Ising model on the close-packed bilayer, with J₁, J₁′, J₂, J₃, J₃′ and J₅

The infinite close-packed bilayer consists of the integer points (x, y, z) with z = 0 or 1 and x − y ≡ z mod 3, with metric R² = x² + xy + y² + 2z². Each site has a spin σ = ±1, and H = Σ J σᵢσⱼ, counting each pair once, with couplings labelled by symmetry class.

class | R² | example | pairs per site
1 | 3 | (0,0,0) to (1,1,0), Δz = 0 | 3
1′ | 3 | (0,0,0) to (1,0,1), Δz = ±1 | 3/2
2 | 6 | (0,0,0) to (0,2,1) | 3/2
3 | 9 | (0,0,0) to (3,0,0), Δz = 0 | 3
3′ | 9 | (0,0,0) to (2,1,1), Δz = ±1 | 3
5 | 15 | (0,0,0) to (1,3,1) | 3

Bound the ground-state energy per site, E₀, for (J₁, J₁′, J₂, J₃, J₃′, J₅) = (−3, 2, 2, 2, 1, −2), (5, −4, 1, −1, 1, −1), (3, 1, 1, −1, 1, −1), (10, −3, −3, −2, 2, 2) and (5, 5, 1, −1, −3, 3).

With spatial averages C = ⟨σᵢσⱼ⟩, the energy per site is E = 3J₁C₁ + (3/2)J₁′C₁′ + (3/2)J₂C₂ + 3J₃C₃ + 3J₃′C₃′ + 3J₅C₅. An inequality that holds in every state of a small cluster can be averaged over all the cluster's symmetry images. That makes it a linear constraint on these moments in any configuration, periodic or not. Below, a, b, c, … are the values on a cluster's sites, in order, and brackets give the classes of their pairs. Each step adds a constraint that the last optimum violates, and minimizes E again. The steps were picked from a wider search, with the final certificate known.

For (−3, 2, 2, 2, 1, −2), E = −9C₁ + 3C₁′ + 3C₂ + 6C₃ + 3C₃′ − 6C₅. Term by term, E ≥ −30 at the moments (C₁, C₁′, C₂, C₃, C₃′, C₅) = (1, −1, −1, −1, −1, 1).
On the triangle a (0,0,0), b (3,0,0), c (1,1,0) [ac, bc in class 1; ab in 3], ⟨(a+b−c)²⟩ = 3 − 4C₁ + 2C₃ ≥ 1, as the sum is odd, so L₁ = 1 − 2C₁ + C₃ ≥ 0. It was −2 at the last optimum; now linear programming gives E ≥ −21 at (0, −1, −1, −1, −1, 1).
On the triangle a (3,0,0), b (1,1,0), c (0,−1,1) [ab in 1; bc in 3′; ac in 5], (b+c−a)² ≥ 1 gives L₂ = 1 − C₁ + C₃′ − C₅ ≥ 0. It was −1; now E ≥ −18 at (0, −1, −1, −1, 0, 1).
On (0,0,0), (1,1,0), (−2,0,1) [ab in 1; ac in 2; bc in 5], (a−b+c)² ≥ 1 gives L₃ = 1 − C₁ + C₂ − C₅ ≥ 0. It was −1; now E ≥ −15 at (0, −1, −1, −1, −1, 0).
On (0,0,0), (0,3,0), (1,0,1) [ac in 1′; ab in 3; bc in 3′], (a+b+c)² ≥ 1 gives L₄ = 1 + C₁′ + C₃ + C₃′ ≥ 0. It was −2; now E ≥ −12 at (1/3, −1, 1/3, −1/3, 1/3, 1).
On (0,0,0), (3,0,0), (1,3,1) [ab in 3; bc in 3′; ac in 5], (a+b−c)² ≥ 1 gives L₅ = 1 + C₃ − C₃′ − C₅ ≥ 0. It was −2/3; now E ≥ −78/7 at (3/7, −1, 1/7, −1/7, 1/7, 5/7).
On (0,0,0), (1,1,0), (0,2,1) [ab in 1; bc in 1′; ac in 2], (b+c−a)² ≥ 1 gives L₆ = 1 − C₁ + C₁′ − C₂ ≥ 0. It was −4/7; now E ≥ −11 at (1/3, −2/3, 0, −1/3, 0, 2/3).
The certificate is E + 11 = 2L₁ + (3/2)L₂ + (13/4)L₃ + (11/4)L₄ + (5/4)L₅ + (1/4)L₆, in which no term is negative. From above, a search of periodic cells suggests σ = −1 only where x − y + z ≡ 0, 1 mod 4 (8-site cell). Per cell 8 of 24, 10 of 12, 6 of 12, 16 of 24, 12 of 24 and 4 of 24 pairs are antiparallel, which matches the optimum, so E₀ = −11.
Relative to the ordering energy (a uniformly random configuration’s energy minus this one’s), 11, the gap went 173%, 91%, 64%, 36%, 9.1%, 1.3%, 0, and dropping one constraint reopens it to 36% (L₁), 9.1% (L₂), 32% (L₃), 36% (L₄), 9.1% (L₅) or 1.3% (L₆). For general couplings the multipliers are (2J₃ + 2J₅ − 2J₁ − J₁′)/2 on L₁, (6J₃′ − 3J₁′ − 3J₂ − 6J₅)/4 on L₂, (7J₁′ + 9J₂ − 4J₁ − 8J₃ − 6J₃′ − 2J₅)/8 on L₃, (4J₁ + 5J₁′ + 3J₂ + 8J₃ + 6J₃′ + 2J₅)/8 on L₄, (4J₁ − J₁′ − 3J₂ + 8J₃ − 6J₃′ − 10J₅)/8 on L₅ and (7J₁′ − 4J₁ − 3J₂ − 8J₃ − 6J₃′ − 2J₅)/8 on L₆. Varying J₃′ alone, the proof holds for 0 ≤ J₃′ ≤ 4/3.

For (5, −4, 1, −1, 1, −1), E = 15C₁ − 6C₁′ + (3/2)C₂ − 3C₃ + 3C₃′ − 3C₅. With L₁ to L₆, E ≥ −63/2 at (−1, 1, −1, 1, −1, 1).
On (0,0,0), (1,1,0), (−1,2,0) [all pairs in class 1], (a+b+c)² ≥ 1 gives L₇ = 1 + 3C₁ ≥ 0. It was −2; now E ≥ −39/2 at (−1/3, 1, −1, 1, −1, 1/3).
On the sites of L₄, (b+c−a)² ≥ 1 gives L₈ = 1 − C₁′ − C₃ + C₃′ ≥ 0. It was −2; now E ≥ −29/2 at (−1/3, 1, −1/3, 1, 1, 1).
On (0,0,0), (1,1,0), (1,0,1) [ab in 1; ac, bc in 1′], (a+b−c)² ≥ 1 gives L₉ = 1 + C₁ − 2C₁′ ≥ 0. It was −4/3; now E ≥ −25/2 at (−1/3, 1/3, −1/3, 1, 1/3, 1).
On (2,−1,0), (0,0,0), (1,3,1) [ab in 1; ac, bc in 5], (a+b−c)² ≥ 1 gives L₁₀ = 1 + C₁ − 2C₅ ≥ 0. It was −4/3; now E ≥ −23/2 at (−1/3, 1/3, −1, 1, 1/3, 1/3).
On (0,0,0), (3,0,0), (1,0,1) [ac in 1′; bc in 2; ab in 3], (b+c−a)² ≥ 1 gives L₁₁ = 1 − C₁′ + C₂ − C₃ ≥ 0. It was −4/3, but (−1/3, 1/3, −1, −1/3, −1, 1/3) still reaches −23/2.
On (0,0,0), (2,1,1), (0,2,1) [bc in 1; ac in 2; ab in 3′], (a+b+c)² ≥ 1 gives L₁₂ = 1 + C₁ + C₂ + C₃′ ≥ 0. It was −4/3; now E ≥ −21/2 at (−1/3, 1/3, −1/3, 1/3, −1/3, 1/3).
The certificate is E + 21/2 = (15/4)L₇ + (9/4)L₈ + (3/2)L₉ + (3/2)L₁₀ + (3/4)L₁₁ + (3/4)L₁₂. Take σ = −1 only where y ≡ 0, 1 mod 4 (8-site cell). Per cell 16 of 24, 4 of 12, 8 of 12, 8 of 24, 16 of 24 and 8 of 24 pairs are antiparallel, which matches the optimum, so E₀ = −21/2.
Relative to the ordering energy, 21/2, the gap went 200%, 86%, 38%, 19%, 9.5%, 9.5%, 0, and dropping one constraint reopens it to 71% (L₇), 29% (L₈), 19% (L₉), 19% (L₁₀), 9.5% (L₁₁) or 9.5% (L₁₂). As C₃ = 1/3 − (1/3)L₇ − (1/2)L₈ + (1/2)L₉ − (1/2)L₁₁ + (1/2)L₁₂, any configuration within ε of E₀ has 1/3 − (2/3)ε ≤ C₃ ≤ 1/3 + (2/3)ε.

For (3, 1, 1, −1, 1, −1), E = 9C₁ + (3/2)C₁′ + (3/2)C₂ − 3C₃ + 3C₃′ − 3C₅. With L₁ to L₁₂, E ≥ −11 at (−1/3, −1, 1/3, 1, −1, 1/3).
On the sites of L₅, (b+c−a)² ≥ 1 gives L₁₃ = 1 − C₃ + C₃′ − C₅ ≥ 0. It was −4/3; now E ≥ −9 at (−1/3, −1, −1, 1, 1/3, 1/3).
On the sites of L₆, (a+b+c)² ≥ 1 gives L₁₄ = 1 + C₁ + C₁′ + C₂ ≥ 0. It was −4/3; now E ≥ −7 at (−1/3, −1, 1/3, 1, −1, −1).
On a (2,−1,0), b (0,0,0), c (1,1,0), d (2,1,1), e (0,2,1) [ab, ac, bc, de in 1; cd, ce in 1′; ad, be in 2; ae, bd in 3′], ⟨(a+b+c+d+e)²⟩ = 5 + 8C₁ + 4C₁′ + 4C₂ + 4C₃′ ≥ 1, so L₁₅ = 1 + 2C₁ + C₁′ + C₂ + C₃′ ≥ 0. It was −4/3, but (−1/3, −1, 1/3, 1, 1/3, 1/3) still reaches −7.
On (0,0,0), (3,0,0), (0,−1,1) [ac in 1′; ab in 3; bc in 5], (a−b+c)² ≥ 1 gives L₁₆ = 1 + C₁′ − C₃ − C₅ ≥ 0. It was −4/3; now E ≥ −13/2 at (−1/3, 0, −1/3, 2/3, 0, 1/3).
The certificate is E + 13/2 = (35/16)L₇ + (3/16)L₁₀ + (3/8)L₁₁ + (15/8)L₁₃ + (9/8)L₁₅ + (3/4)L₁₆. Take σ = −1 only where x + y + 4z ≡ 0, 1, 3, 6 mod 8 (16-site cell). Per cell 32 of 48, 12 of 24, 16 of 24, 8 of 48, 24 of 48 and 16 of 48 pairs are antiparallel, which matches the optimum, so E₀ = −13/2.
Relative to the ordering energy, 13/2, the gap went 69%, 38%, 7.7%, 7.7%, 0, and dropping one constraint reopens it to 62% (L₇), 2.6% (L₁₀), 7.7% (L₁₁), 7.7% (L₁₃), 7.7% (L₁₅) or 7.7% (L₁₆). The simpler choice of σ = −1 only where 3x + z ≡ 0, 1, 6 mod 9 (6-site cell) has moments (−1/3, −1/9, −1/9, 1, −1/9, −1/9), so the certificate's nonzero term is L₁₀ = 8/9, and it lies (3/16)·(8/9) = 1/6 above the lower bound.

For (10, −3, −3, −2, 2, 2), E = 30C₁ − (9/2)C₁′ − (9/2)C₂ − 6C₃ + 6C₃′ + 6C₅. With L₁ to L₁₆, E ≥ −27 at (−1/3, −1/3, 1, 1, −1/3, −1).
On (0,0,0), (3,0,0), (0,2,1) [ac in 2; ab in 3; bc in 3′], (b+c−a)² ≥ 1 gives L₁₇ = 1 − C₂ − C₃ + C₃′ ≥ 0. It was −4/3; now E ≥ −23 at (−1/3, 1/3, 1/3, 1, 1/3, −1).
On the sites of L₁₀, (a+b+c)² ≥ 1 gives L₁₈ = 1 + C₁ + 2C₅ ≥ 0. It was −4/3; now E ≥ −19 at (−1/3, 1/3, 1/3, 1, 1/3, −1/3).
On the sites of L₁₆, (b+c−a)² ≥ 1 gives L₁₉ = 1 − C₁′ − C₃ + C₅ ≥ 0. It was −2/3, but (−1/3, 1/3, 1/3, 1/3, −1/3, −1/3) still reaches −19.
On a (0,0,0), b (0,3,0), c (1,0,1), d (2,1,1), e (1,3,1) [cd, de in 1; ac, be in 1′; bd in 2; ab, ce in 3; ad, bc in 3′; ae in 5], ⟨(a−b−c+d+e)²⟩ = 5 − 4C₁′ − 2C₂ − 4C₃ + 4C₃′ + 2C₅ ≥ 1, so L₂₀ = 2 − 2C₁′ − C₂ − 2C₃ + 2C₃′ + C₅ ≥ 0. It was −2/3; now E ≥ −18 at (−1/3, 1/3, 1, 1/3, 1/3, −1/3).
On a (0,0,0), b (1,1,0), c (−1,2,0), d (1,0,1), e (0,2,1) [ab, ac, bc, de in 1; ad, bd, be, ce in 1′; ae, cd in 2], ⟨(a+b+c−d−e)²⟩ = 5 + 8C₁ − 8C₁′ − 4C₂ ≥ 1, so L₂₁ = 1 + 2C₁ − 2C₁′ − C₂ ≥ 0. It was −4/3; now E ≥ −35/2 at (−1/3, 0, 1/3, 2/3, 0, −1/3).
The certificate is E + 35/2 = (145/16)L₇ + (9/4)L₁₇ + (33/16)L₁₈ + (15/8)L₂₀ + (3/8)L₂₁. Take σ = −1 only where x + y ≡ 0, 1, 3, 6 mod 8 (16-site cell). Per cell 32 of 48, 12 of 24, 8 of 24, 8 of 48, 24 of 48 and 32 of 48 pairs are antiparallel, which matches the optimum, so E₀ = −35/2.
Relative to the ordering energy, 35/2, the gap went 54%, 31%, 8.6%, 8.6%, 2.9%, 0, and dropping one constraint reopens it to 43% (L₇), 8.6% (L₁₇), 16% (L₁₈), 4.8% (L₂₀) or 2.9% (L₂₁). For general couplings the multipliers are (16J₁ + 3J₁′ + 10J₂ − 14J₃ + 6J₃′ − 8J₅)/16 on L₇, (3J₁′ − 6J₂ − 6J₃ − 6J₃′)/4 on L₁₇, (3J₁′ − 6J₂ + 18J₃ + 6J₃′ + 24J₅)/16 on L₁₈, −3J₃ − 3J₃′ on L₁₉, (6J₂ + 6J₃ + 18J₃′ − 3J₁′)/8 on L₂₀ and (6J₃ − 3J₁′ − 6J₂ − 6J₃′)/8 on L₂₁. Varying J₃ alone, the proof holds for −5/2 ≤ J₃ ≤ −2.

For (5, 5, 1, −1, −3, 3), E = 15C₁ + (15/2)C₁′ + (3/2)C₂ − 3C₃ − 9C₃′ + 9C₅. With L₁ to L₂₁, E ≥ −25 at (−1/3, −1, 1/3, 1/3, 1, −1/3).
On the sites of L₅, (a−b+c)² ≥ 1 gives L₂₂ = 1 − C₃ − C₃′ + C₅ ≥ 0. It was −2/3; now E ≥ −23 at (−1/3, −1, 1/3, −1/3, 1, −1/3).
On the sites of L₉, (a+b+c)² ≥ 1 gives L₂₃ = 1 + C₁ + 2C₁′ ≥ 0. It was −4/3; now E ≥ −19 at (−1/3, −1/3, −1/3, −1/3, 1, −1/3).
On (0,0,0), (−1,2,0), (2,1,1) [ab in 1; ac, bc in 3′], (a+b−c)² ≥ 1 gives L₂₄ = 1 + C₁ − 2C₃′ ≥ 0. It was −4/3; now E ≥ −15 at (−1/3, −1/3, −1/3, 1/3, 1/3, −1/3).
On the sites of L₂₁, ⟨(a+b+c+d+e)²⟩ = 5 + 8C₁ + 8C₁′ + 4C₂ ≥ 1, so L₂₅ = 1 + 2C₁ + 2C₁′ + C₂ ≥ 0. It was −2/3; now E ≥ −14 at (−1/3, −1/3, 1/3, 1/3, 1/3, −1/3).
The certificate is E + 14 = (5/4)L₇ + 3L₁₈ + 3L₂₂ + (9/4)L₂₃ + 3L₂₄ + (3/2)L₂₅. Take σ = −1 only where y + 2z ≡ 0, 1 mod 4 (8-site cell). Per cell 16 of 24, 8 of 12, 4 of 12, 8 of 24, 8 of 24 and 16 of 24 pairs are antiparallel, which matches the optimum, so E₀ = −14.
Relative to the ordering energy, 14, the gap went 79%, 64%, 36%, 7.1%, 0, and dropping one constraint reopens it to 4.5% (L₇), 29% (L₁₈), 14% (L₂₂), 7.1% (L₂₃), 29% (L₂₄) or 7.1% (L₂₅). As C₃′ = 1/3 + (1/6)L₇ − (1/2)L₂₄, any configuration within ε of E₀ has 1/3 − (1/6)ε ≤ C₃′ ≤ 1/3 + (2/15)ε.

The searches whose results were kept took 1 s.